BeHe₃⁹⁺ as an even chain: a two-sided bound from Temple's inequality, with the next level bounded by Sturmians

An electron moves around these fixed nuclei, with positions (x, y, z) in bohr:
  1: charge 4 at (0, 0, −0.436)
  2: charge 2 at (0, 0, 0.364)
  3: charge 2 at (0, 0, 1.164)
  4: charge 2 at (0, 0, 1.964)
E is the ground-state energy. In atomic units, without the constant repulsion between the nuclei, H = −∇²/2 + V, where V is the sum over the nuclei of −(charge)/(distance from the nucleus). Write Δ for ∇².
A variational calculation with many Gaussians gives E ≈ −12.815 (computed). It guides the search, but the proof does not rely on it. The task is to bound E from both sides, without a basis set. Proved bounds are rounded outwards at each step, and the window comes from the printed bounds.

Let E₁ be the next level among states that are even in x and y, as the lowest one is. On these states (H − E)(H − E₁) ≥ 0, as no level lies between. For a trial state with mean ⟨H⟩ < E₁ and variance σ² = ⟨H²⟩ − ⟨H⟩², that gives
  ⟨H⟩ − σ²/(E₁ − ⟨H⟩) ≤ E ≤ ⟨H⟩ (Temple's inequality).
E₁ may be replaced by a proved lower bound that is still above ⟨H⟩, but not by a variational estimate, which is too high. So first bound E₁ from below.

Let T = (k² − ∇²)/2. By the Birman–Schwinger principle, H has as many levels below −k²/2 as −kT⁻¹V has eigenvalues above k. For one nucleus of charge Z, that operator's eigenvalues are Z/n, and its eigenfunctions are the Sturmians of shell n, which are hydrogen-like orbitals that all have the exponent k. Keep the shells n ≤ N on each nucleus, and raise its other eigenvalues to Z/(N + 1). In the inner product ⟨f|T|g⟩, that gives
  −kT⁻¹V ≤ C + F,
where the number C is the sum of Z/(N + 1) over the nuclei, and F is the sum of Z(1/n − 1/(N + 1)) times the projection on each shell that is kept. F has finite rank, so its eigenvalues are those of a small matrix of the Sturmians' overlaps. These are polynomials times exponentials, such as (1 + kR) exp(−kR) for two 1s Sturmians a distance R apart. If C plus F's second largest eigenvalue on these states is at most k, then E₁ ≥ −k²/2. Here are the smallest such k, rounded up, as shells are added:
  N | size of the matrix | C | k | F's two largest eigenvalues | −k²/2, rounded down
  1 | 4 | 5.000 | 6.07 | 2.004, 1.064 | −18.5
  2 | 12 | 3.333 | 4.94 | 2.732, 1.606 | −12.3
  3 | 28 | 2.500 | 4.62 | 3.186, 2.108 | −10.7
At k = 4.62, the condition was verified in interval arithmetic, which proves E₁ ≥ −10.7.

Terms that are alike share a coefficient, and are written as sums:
  Σ is over all the nuclei
  Σ_A is over nucleus 1
  Σ_B is over nucleus 2
  Σ_C is over nucleus 3
  Σ_D is over nucleus 4
  Σ_K is over the pair (1, 2), 0.80 apart
  Σ_L is over the pair (2, 3), 0.80 apart
  Σ_M is over the pair (3, 4), 0.80 apart
Inside a sum, a is the electron's distance from the first nucleus and b from the second. So |∇a| = 1 and Δa = 2/a, and c = ∇a·∇b is the cosine of the angle between the directions to the two nuclei. Also r² = x² + y² + z².

Now take ψ = P, with P a combination of Slater-like functions, so that Hψ = VP − ΔP/2. The variance is the mean square of Hψ/ψ − ⟨H⟩, the deviation of the local energy. The tables of regions show where that is large, but do not steer the search. Each round scans a fixed list of functions, with exponents and constants sized from the variational calculation, skipping any that are nearly combinations of those in use. Of the candidates that do not raise ⟨H⟩ too far, it keeps the one that gives the least σ². The others shown are sampled afterwards, favouring a low σ² or ⟨H⟩ but leaving out near-ties with the one kept. These rounds are only computed, and the last state is then treated rigorously.

Using the computed E, draw an exponent at random near 0.9√(−2E), and round it. Start with equal orbitals on all the nuclei, P = Σ(exp(−4.7a)).
Then ⟨H⟩ ≈ −9.23 and σ² ≈ 98. As ⟨H⟩ is above −10.7, this gives no lower bound yet.

Round 1. The variance comes from these regions:
  region | probability | share of σ² | mean deviation there
  within 0.2 of nucleus 1 | 6% | 1% | −1.6
  within 0.2 of nucleus 2 | 6% | 26% | 11
  within 0.2 of nucleus 3 | 6% | 27% | 12
  within 0.2 of nucleus 4 | 6% | 33% | 16
  in between | 60% | 9% | −2.6
  over 0.5 from every nucleus | 16% | 4% | −4.6
Some of the candidates have these Laplacians:
  f = Σ_L((b² − a²) exp(−6b)), Δf = Σ_L((12a²/b − 36b − 36a² + 24ac + 36b²) exp(−6b)).
  f = Σ_M(exp(−7.5a − 7.5b)), Δf = Σ_M((−15/a − 15/b + 112.5(1 + c)) exp(−7.5a − 7.5b)).
  f = Σ_K(exp(−3.76a − 0.94b)), Δf = Σ_K((−7.52/a − 1.88/b + 0.8836(17 + 8c)) exp(−3.76a − 0.94b)).
  f = Σ_M(exp(−4.7a)/(0.3 + b)), Δf = Σ_M((−9.4/(a(0.3 + b)) + 22.09/(0.3 + b) − 2/(b(0.3 + b)²) + 9.4c/(0.3 + b)² + 2/(0.3 + b)³) exp(−4.7a)).
  f = Σ_L((a + b) exp(−2.35a − 2.35b)), Δf = Σ_L((2/a − 4.7(a + b)/a + 2/b − 4.7(a + b)/b − 9.4(1 + c) + 11.045(1 + c)(a + b)) exp(−2.35a − 2.35b)).
With the coefficients that minimize σ² for each of the 90 candidates, the results include:
  function | its coefficient | ⟨H⟩ | σ²
  Σ_L((b² − a²) exp(−6b)) | 0.72 | −9.48 | 86.0
  Σ_M(exp(−7.5a − 7.5b)) | −73 | −9.43 | 86.3
  Σ_K(exp(−3.76a − 0.94b)) | 60 | −12.70 | 2.55
  Σ_M(exp(−4.7a)/(0.3 + b)) | −0.33 | −9.39 | 96.3
  Σ_L((a + b) exp(−2.35a − 2.35b)) | 30 | −10.03 | 3.08
Keep Σ_K(exp(−3.76a − 0.94b)). Rounded, P = Σ(exp(−4.7a)) + 60 Σ_K(exp(−3.76a − 0.94b)).
Then ⟨H⟩ ≈ −12.70 and σ² ≈ 2.6. Temple's correction is about 2.6/2.0 ≈ 1.3.

Round 2. The variance comes from these regions:
  region | probability | share of σ² | mean deviation there
  within 0.2 of nucleus 1 | 20% | 38% | −0.4
  within 0.2 of nucleus 2 | 1% | 3% | −3.0
  within 0.2 of nucleus 3 | under 0.5% | 4% | 11
  within 0.2 of nucleus 4 | under 0.5% | 5% | 19
  in between | 61% | 46% | 0.3
  over 0.5 from every nucleus | 18% | 4% | −0.5
Some of the candidates have these Laplacians:
  f = Σ_K(exp(−2.35a − 4.7b)), Δf = Σ_K((−4.7/a − 9.4/b + 5.5225(5 + 4c)) exp(−2.35a − 4.7b)).
  f = Σ_K(b² exp(−4.7a)), Δf = Σ_K((6 − 9.4b²/a + 22.09b² − 18.8bc) exp(−4.7a)).
  f = Σ_B(a exp(−15a)), Δf = Σ_B((2/a − 60 + 225a) exp(−15a)).
  f = z exp(−4.7√(0.3 + r²))/(0.3 + r²), Δf = (−23.5z/((0.3 + r²)√(0.3 + r²)) − 10z/(0.3 + r²)² + 22.09r²z/(0.3 + r²)² + 23.5r²z/((0.3 + r²)²√(0.3 + r²)) + 8r²z/(0.3 + r²)³) exp(−4.7√(0.3 + r²)).
With the coefficients that minimize σ² for each of the 89 candidates, the results include:
  function | its coefficient | ⟨H⟩ | σ²
  Σ_K(exp(−2.35a − 4.7b)) | no gain (meaning under about 1%)
  Σ_L((a + b) exp(−2.35a − 2.35b)) | 11 | −12.692 | 2.15
  Σ_K(b² exp(−4.7a)) | 17 | −12.734 | 0.635
  Σ_B(a exp(−15a)) | no gain
  z exp(−4.7√(0.3 + r²))/(0.3 + r²) | 27 | −12.738 | 1.82
Keep Σ_K(b² exp(−4.7a)). Rounded, P = Σ(exp(−4.7a)) + 90 Σ_K(exp(−3.76a − 0.94b)) + 17 Σ_K(b² exp(−4.7a)).
Then ⟨H⟩ ≈ −12.73 and σ² ≈ 0.64. Temple's correction is about 0.64/2.0 ≈ 0.32.

Round 3. The variance comes from these regions:
  region | probability | share of σ² | mean deviation there
  within 0.2 of nucleus 1 | 21% | 7% | −0.27
  within 0.2 of nucleus 2 | under 0.5% | 18% | −4.2
  within 0.2 of nucleus 3 | under 0.5% | 4% | 9
  within 0.2 of nucleus 4 | under 0.5% | 7% | 19
  in between | 59% | 40% | 0.1
  over 0.5 from every nucleus | 20% | 24% | 0.2
Some of the candidates have these Laplacians:
  f = Σ_B(a exp(−6a)), Δf = Σ_B((2/a − 24 + 36a) exp(−6a)).
  f = Σ_L(exp(−4.7a)/(0.3 + b)), Δf = Σ_L((−9.4/(a(0.3 + b)) + 22.09/(0.3 + b) − 2/(b(0.3 + b)²) + 9.4c/(0.3 + b)² + 2/(0.3 + b)³) exp(−4.7a)).
  f = Σ_K((a² − b²) exp(−6a)), Δf = Σ_K((−36a + 12b²/a + 36a² − 36b² + 24bc) exp(−6a)).
  f = Σ_K(a exp(−4.7b)), Δf = Σ_K((2/a − 9.4a/b + 22.09a − 9.4c) exp(−4.7b)).
  f = Σ_L((a + b)² exp(−2.35a − 2.35b)), Δf = Σ_L((4(a + b)/a − 4.7(a + b)²/a + 4(a + b)/b − 4.7(a + b)²/b + 4(1 + c) − 18.8(1 + c)(a + b) + 11.045(1 + c)(a + b)²) exp(−2.35a − 2.35b)).
  f = Σ_L(exp(−2.35a − 4.7b)), Δf = Σ_L((−4.7/a − 9.4/b + 5.5225(5 + 4c)) exp(−2.35a − 4.7b)).
With the coefficients that minimize σ² for each of the 88 candidates, the results include:
  function | its coefficient | ⟨H⟩ | σ²
  Σ_B(a exp(−6a)) | no gain
  Σ_L(exp(−4.7a)/(0.3 + b)) | 9.8 | −12.754 | 0.480
  Σ_K((a² − b²) exp(−6a)) | −5.4 | −12.743 | 0.539
  Σ_L((a + b) exp(−2.35a − 2.35b)) | 8.8 | −12.770 | 0.551
  Σ_K(a exp(−4.7b)) | 11 | −12.761 | 0.450
  Σ_L((a + b)² exp(−2.35a − 2.35b)) | 3.0 | −12.754 | 0.607
  Σ_L(exp(−2.35a − 4.7b)) | −3.5 | −12.733 | 0.618
Keep Σ_K(a exp(−4.7b)). Rounded, P = Σ(exp(−4.7a)) + 300 Σ_K(exp(−3.76a − 0.94b)) + 58 Σ_K(b² exp(−4.7a)) + 10 Σ_K(a exp(−4.7b)).
Then ⟨H⟩ ≈ −12.75 and σ² ≈ 0.46. Temple's correction is about 0.46/2.1 ≈ 0.22.

Round 4. The variance comes from these regions:
  region | probability | share of σ² | mean deviation there
  within 0.2 of nucleus 1 | 20% | 11% | −0.3
  within 0.2 of nucleus 2 | 1% | 7% | −1.5
  within 0.2 of nucleus 4 | under 0.5% | 1% | 17
  over 0.5 from every nucleus | 20% | 35% | 0.2
  elsewhere | 59% | 46% | 0.1
Some of the candidates have these Laplacians:
  f = Σ_K((a² − b²) exp(−15a)), Δf = Σ_K((−90a + 30b²/a + 225a² − 225b² + 60bc) exp(−15a)).
  f = Σ_B(exp(−6a)), Δf = Σ_B((36 − 12/a) exp(−6a)).
  f = Σ_B(exp(−4.7a)/(1 + a)), Δf = Σ_B((−9.4/(a(1 + a)) + 22.09/(1 + a) − 2/(a(1 + a)²) + 9.4/(1 + a)² + 2/(1 + a)³) exp(−4.7a)).
  f = Σ_K((b − a) exp(−4.7b)), Δf = Σ_K((−2/a + 2/b − 9.4(b − a)/b + 9.4(c − 1) + 22.09(b − a)) exp(−4.7b)).
With the coefficients that minimize σ² for each of the 87 candidates, the results include:
  function | its coefficient | ⟨H⟩ | σ²
  Σ_K((a² − b²) exp(−15a)) | −4.0 | −12.766 | 0.405
  Σ_B(exp(−6a)) | −5.5 | −12.776 | 0.410
  z exp(−4.7√(0.3 + r²))/(0.3 + r²) | 150 | −12.790 | 0.263
  Σ_B(exp(−4.7a)/(1 + a)) | −5.6 | −12.773 | 0.421
  Σ_K((b − a) exp(−4.7b)) | 16 | −12.794 | 0.341
  Σ_K((a² − b²) exp(−6a)) | −48 | −12.772 | 0.323
Keep z exp(−4.7√(0.3 + r²))/(0.3 + r²). Rounded, P = Σ(exp(−4.7a)) + 600 Σ_K(exp(−3.76a − 0.94b)) + 80 Σ_K(b² exp(−4.7a)) + 23 Σ_K(a exp(−4.7b)) + 150z exp(−4.7√(0.3 + r²))/(0.3 + r²).
Then ⟨H⟩ ≈ −12.79 and σ² ≈ 0.27. Temple's correction is about 0.27/2.1 ≈ 0.13.

Round 5. The variance comes from these regions:
  region | probability | share of σ² | mean deviation there
  within 0.2 of nucleus 1 | 20% | 19% | −0.1
  within 0.2 of nucleus 2 | 1% | 3% | −0.2
  within 0.2 of nucleus 3 | under 0.5% | 1% | −8
  over 0.5 from every nucleus | 20% | 34% | within ±0.05
  elsewhere | 59% | 43% | 0.03
Some of the candidates have these Laplacians:
  f = Σ_C(exp(−15a)), Δf = Σ_C((225 − 30/a) exp(−15a)).
  f = Σ_K(exp(−2.35a − 2.35b)/(a + b)), Δf = Σ_K((−4.7/(a(a + b)) − 4.7/(b(a + b)) + 11.045(1 + c)/(a + b) − 2/(a(a + b)²) − 2/(b(a + b)²) + 9.4(1 + c)/(a + b)² + 4(1 + c)/(a + b)³) exp(−2.35a − 2.35b)).
  f = Σ_D(exp(−6a)), Δf = Σ_D((36 − 12/a) exp(−6a)).
  f = Σ_M((a + b) exp(−2.35a − 2.35b)), Δf = Σ_M((2/a − 4.7(a + b)/a + 2/b − 4.7(a + b)/b − 9.4(1 + c) + 11.045(1 + c)(a + b)) exp(−2.35a − 2.35b)).
With the coefficients that minimize σ² for each of the 86 candidates, the results include:
  function | its coefficient | ⟨H⟩ | σ²
  Σ_C(exp(−15a)) | no gain
  Σ_K(exp(−2.35a − 2.35b)/(a + b)) | −26 | −12.797 | 0.193
  Σ_D(exp(−6a)) | no gain
  Σ_M((a + b) exp(−2.35a − 2.35b)) | no gain
  Σ_K(exp(−2.35a − 4.7b)) | −31 | −12.796 | 0.226
  Σ_L((a + b) exp(−2.35a − 2.35b)) | 23 | −12.803 | 0.213
Keep Σ_K(exp(−2.35a − 2.35b)/(a + b)). Rounded, P = Σ(exp(−4.7a)) + 370 Σ_K(exp(−3.76a − 0.94b)) + 40 Σ_K(b² exp(−4.7a)) + 17 Σ_K(a exp(−4.7b)) + 110z exp(−4.7√(0.3 + r²))/(0.3 + r²) − 30 Σ_K(exp(−2.35a − 2.35b)/(a + b)).
Then ⟨H⟩ ≈ −12.798 and σ² ≈ 0.20. Temple's correction is about 0.20/2.1 ≈ 0.095.

Round 6. The variance comes from these regions:
  region | probability | share of σ² | mean deviation there
  within 0.2 of nucleus 1 | 20% | 24% | 0.10
  within 0.2 of nucleus 2 | 1% | 19% | −0.6
  within 0.2 of nucleus 3 | under 0.5% | 1% | −6
  within 0.2 of nucleus 4 | under 0.5% | 1% | 17
  in between | 59% | 23% | −0.03
  over 0.5 from every nucleus | 20% | 32% | within ±0.05
Some of the candidates have these Laplacians:
  f = Σ_C(a exp(−15a)), Δf = Σ_C((2/a − 60 + 225a) exp(−15a)).
  f = Σ_L(b exp(−4.7a)), Δf = Σ_L((2/b − 9.4b/a + 22.09b − 9.4c) exp(−4.7a)).
  f = Σ_K(exp(−3a − 3b)), Δf = Σ_K((−6/a − 6/b + 18 + 18c) exp(−3a − 3b)).
With the coefficients that minimize σ² for each of the 85 candidates, the results include:
  function | its coefficient | ⟨H⟩ | σ²
  Σ_C(a exp(−15a)) | no gain
  Σ_B(a exp(−15a)) | no gain
  Σ_L((a + b) exp(−2.35a − 2.35b)) | 16 | −12.806 | 0.164
  Σ_L(b exp(−4.7a)) | 11 | −12.795 | 0.178
  Σ_K(exp(−3a − 3b)) | 39 | −12.798 | 0.190
Keep Σ_L((a + b) exp(−2.35a − 2.35b)). Rounded, P = Σ(exp(−4.7a)) + 250 Σ_K(exp(−3.76a − 0.94b)) + 30 Σ_K(b² exp(−4.7a)) + 10 Σ_K(a exp(−4.7b)) + 70z exp(−4.7√(0.3 + r²))/(0.3 + r²) − 15 Σ_K(exp(−2.35a − 2.35b)/(a + b)) + 16 Σ_L((a + b) exp(−2.35a − 2.35b)).
Then ⟨H⟩ ≈ −12.805 and σ² ≈ 0.17. Temple's correction is about 0.17/2.1 ≈ 0.081.

Round 7. The variance comes from these regions:
  region | probability | share of σ² | mean deviation there
  within 0.2 of nucleus 1 | 20% | 21% | 0.02
  within 0.2 of nucleus 2 | 1% | 15% | −0.7
  within 0.2 of nucleus 3 | under 0.5% | 1% | −1.2
  within 0.2 of nucleus 4 | under 0.5% | 3% | 11
  in between | 59% | 22% | −0.02
  over 0.5 from every nucleus | 20% | 38% | 0.1
Some of the candidates have these Laplacians:
  f = Σ_A(exp(−15a)), Δf = Σ_A((225 − 30/a) exp(−15a)).
With the coefficients that minimize σ² for each of the 84 candidates, the results include:
  function | its coefficient | ⟨H⟩ | σ²
  Σ_K((b − a) exp(−4.7b)) | no gain
  Σ_K((a² − b²) exp(−6a)) | −10 | −12.8080 | 0.128
  Σ_K(exp(−2.35a − 4.7b)) | 61 | −12.8066 | 0.134
  Σ_A(exp(−15a)) | 0.68 | −12.8064 | 0.155
Keep Σ_K((a² − b²) exp(−6a)). Rounded, P = Σ(exp(−4.7a)) + 300 Σ_K(exp(−3.76a − 0.94b)) + 30 Σ_K(b² exp(−4.7a)) + 13 Σ_K(a exp(−4.7b)) + 70z exp(−4.7√(0.3 + r²))/(0.3 + r²) − 16 Σ_K(exp(−2.35a − 2.35b)/(a + b)) + 20 Σ_L((a + b) exp(−2.35a − 2.35b)) − 10 Σ_K((a² − b²) exp(−6a)).
Then ⟨H⟩ ≈ −12.807 and σ² ≈ 0.13. Temple's correction is about 0.13/2.1 ≈ 0.062.
One more round still finds a gain, but only seven rounds were planned, so stop here.

For the last state kept, integration with interval arithmetic on boxes, with separate bounds at the nuclei and far away, gives −12.8090 ≤ ⟨H⟩ ≤ −12.8050 and σ² ≤ 0.132. Temple's correction is at most 0.132/2.10 ≤ 0.0629, which proves −12.8719 ≤ E ≤ −12.8050, a window of 0.067.